A characteristic polynomial for the spin-1/2 XXZ model on a graph of six sites and nine bonds

The bonds ⟨ij⟩ are 1–2, 2–3, 2–4, 2–5, 2–6, 3–4, 3–6, 4–5, 5–6. H = Σ J [Δ SᵢᶻSⱼᶻ − SᵢˣSⱼˣ − SᵢʸSⱼʸ], in the sector whose total Sᶻ is N below its maximum. Enclose the lowest eigenvalue E₀ for
  (a) N = 3; J = 4; Δ = 4
  (b) N = 3; J = 4 on 1–2 and 8 elsewhere; Δ = 4
  (c) N = 3; J = 4; Δ = 1
  (d) N = 3; J = 4; Δ = −2

Bounds are rounded outwards (lower ones down, upper ones up). Percentages come from the rounded numbers as printed.

(a) No off-diagonal element is positive, so by Perron–Frobenius some ground state is nonnegative and has every symmetry. Up to the site permutations (3 4 5 6) and (3 5), and flipping all spins, the amplitudes (with their weights) are ψ₁ on ↓↓↓↑↑↑ (8), ψ₂ on ↓↑↓↓↑↑ (8), ψ₃ on ↓↑↓↑↓↑ (4). The weight w counts the configurations that share an amplitude. H is symmetric for the squared norm Σ wψ², and ⟨H⟩ = Σ wψ(Hψ)/Σ wψ². On the amplitudes, H acts as
  (Hψ)₁ = −8ψ₁ − 4ψ₂ − 2ψ₃
  (Hψ)₂ = −4ψ₁ − 6ψ₂ − 4ψ₃
  (Hψ)₃ = −4ψ₁ − 8ψ₂ − 22ψ₃
The sums of the principal minors, size by size, are −8 − 6 − 22 = −36; 32 + 168 + 100 = 300; −528. So q(x) = det(x − H) = x³ + 36x² + 300x + 528.

Expand about a whole number just below the spectrum: q(−25 + u) = u³ − 39u² + 375u − 97. The roots u are real because H is Hermitian, and positive because the signs alternate. With cₖ the coefficient of uᵏ, Σ 1/u = −c₁/c₀ and Σ 1/u² = (c₁² − 2c₀c₂)/c₀², and each sum exceeds the term of the lowest root. Σ 1/u = 375/97 gives E₀ ≥ −24.7414 (Newton's step), and Σ 1/u² = (375² − 2·97·39)/97² gives E₀ ≥ −25 + 97/√133059 ≥ −24.7341. The quotient of the sums is a weighted mean of the roots, so E₀ ≤ −25 + 375·97/133059 ≤ −24.7266. The trial state ψ = (2, 3, 12) has Hψ = (−52, −74, −296) and ⟨H⟩ = (−832 − 1776 − 14208)/(32 + 72 + 576) = −2102/85 ≤ −24.7294.

Hence −24.7341 ≤ E₀ ≤ −24.7294, a gap of 0.099% of the trial energy's depth below the best unsymmetrized configuration (at −20). Numerically (uncertified) E₀ ≈ −24.73403, so the upper bound has 99% of the slack.

(b) Now
  (Hψ)₁ = −20ψ₁ − 8ψ₂ − 4ψ₃
  (Hψ)₂ = −8ψ₁ − 6ψ₂ − 8ψ₃
  (Hψ)₃ = −8ψ₁ − 16ψ₂ − 38ψ₃
The minors add to −20 − 6 − 38 = −64; 56 + 728 + 100 = 884; −400. So q(x) = x³ + 64x² + 884x + 400.

Now q(−45 + u) = u³ − 71u² + 1199u − 905. Σ 1/u = 1199/905 gives E₀ ≥ −44.2453, and Σ 1/u² = (1199² − 2·905·71)/905² gives E₀ ≥ −45 + 905/√1309091 ≥ −44.2091. Their quotient gives E₀ ≤ −45 + 1199·905/1309091 ≤ −44.1711. The trial state ψ = (1, 1, 4) has Hψ = (−44, −46, −176) and ⟨H⟩ = (−352 − 368 − 2816)/(8 + 8 + 64) = −221/5 = −44.2.

Hence −44.2091 ≤ E₀ ≤ −44.2, a gap of 0.11% of the trial energy's depth below the best unsymmetrized configuration (at −36). Numerically E₀ ≈ −44.20852, so the upper bound has 94% of the slack.

(c) Now
  (Hψ)₁ = −5ψ₁ − 4ψ₂ − 2ψ₃
  (Hψ)₂ = −4ψ₁ − 3ψ₂ − 4ψ₃
  (Hψ)₃ = −4ψ₁ − 8ψ₂ − 7ψ₃
The minors add to −5 − 3 − 7 = −15; −1 + 27 − 11 = 15; 63. So q(x) = x³ + 15x² + 15x − 63 = (x + 3)(x² + 12x − 21). The lowest root is E₀ = −6 − √57 ≈ −13.5498.

(d) Now
  (Hψ)₁ = −2ψ₁ − 4ψ₂ − 2ψ₃
  (Hψ)₂ = −4ψ₁ − 4ψ₃
  (Hψ)₃ = −4ψ₁ − 8ψ₂ + 8ψ₃
The minors add to −2 + 8 = 6; −16 − 24 − 32 = −72; −192. So q(x) = x³ − 6x² − 72x + 192.

Now q(−8 + u) = u³ − 30u² + 216u − 128. The roots u are real because H is Hermitian, and positive because the signs alternate. With cₖ the coefficient of uᵏ, Σ 1/u = −c₁/c₀ and Σ 1/u² = (c₁² − 2c₀c₂)/c₀², and each sum exceeds the term of the lowest root. Σ 1/u = 27/16 gives E₀ ≥ −7.4075, and Σ 1/u² = (216² − 2·128·30)/128² gives E₀ ≥ −8 + 128/√38976 ≥ −7.3517. Their quotient gives E₀ ≤ −8 + 216·128/38976 ≤ −7.2906. The trial state ψ = (4, 4, 3) has Hψ = (−30, −28, −24) and ⟨H⟩ = (−960 − 896 − 288)/(128 + 128 + 36) = −536/73 ≤ −7.3424.

Hence −7.3517 ≤ E₀ ≤ −7.3424, a gap of 0.10% of the trial energy's depth below the best unsymmetrized configuration (at 2). Numerically E₀ ≈ −7.35000, so the upper bound has 82% of the slack.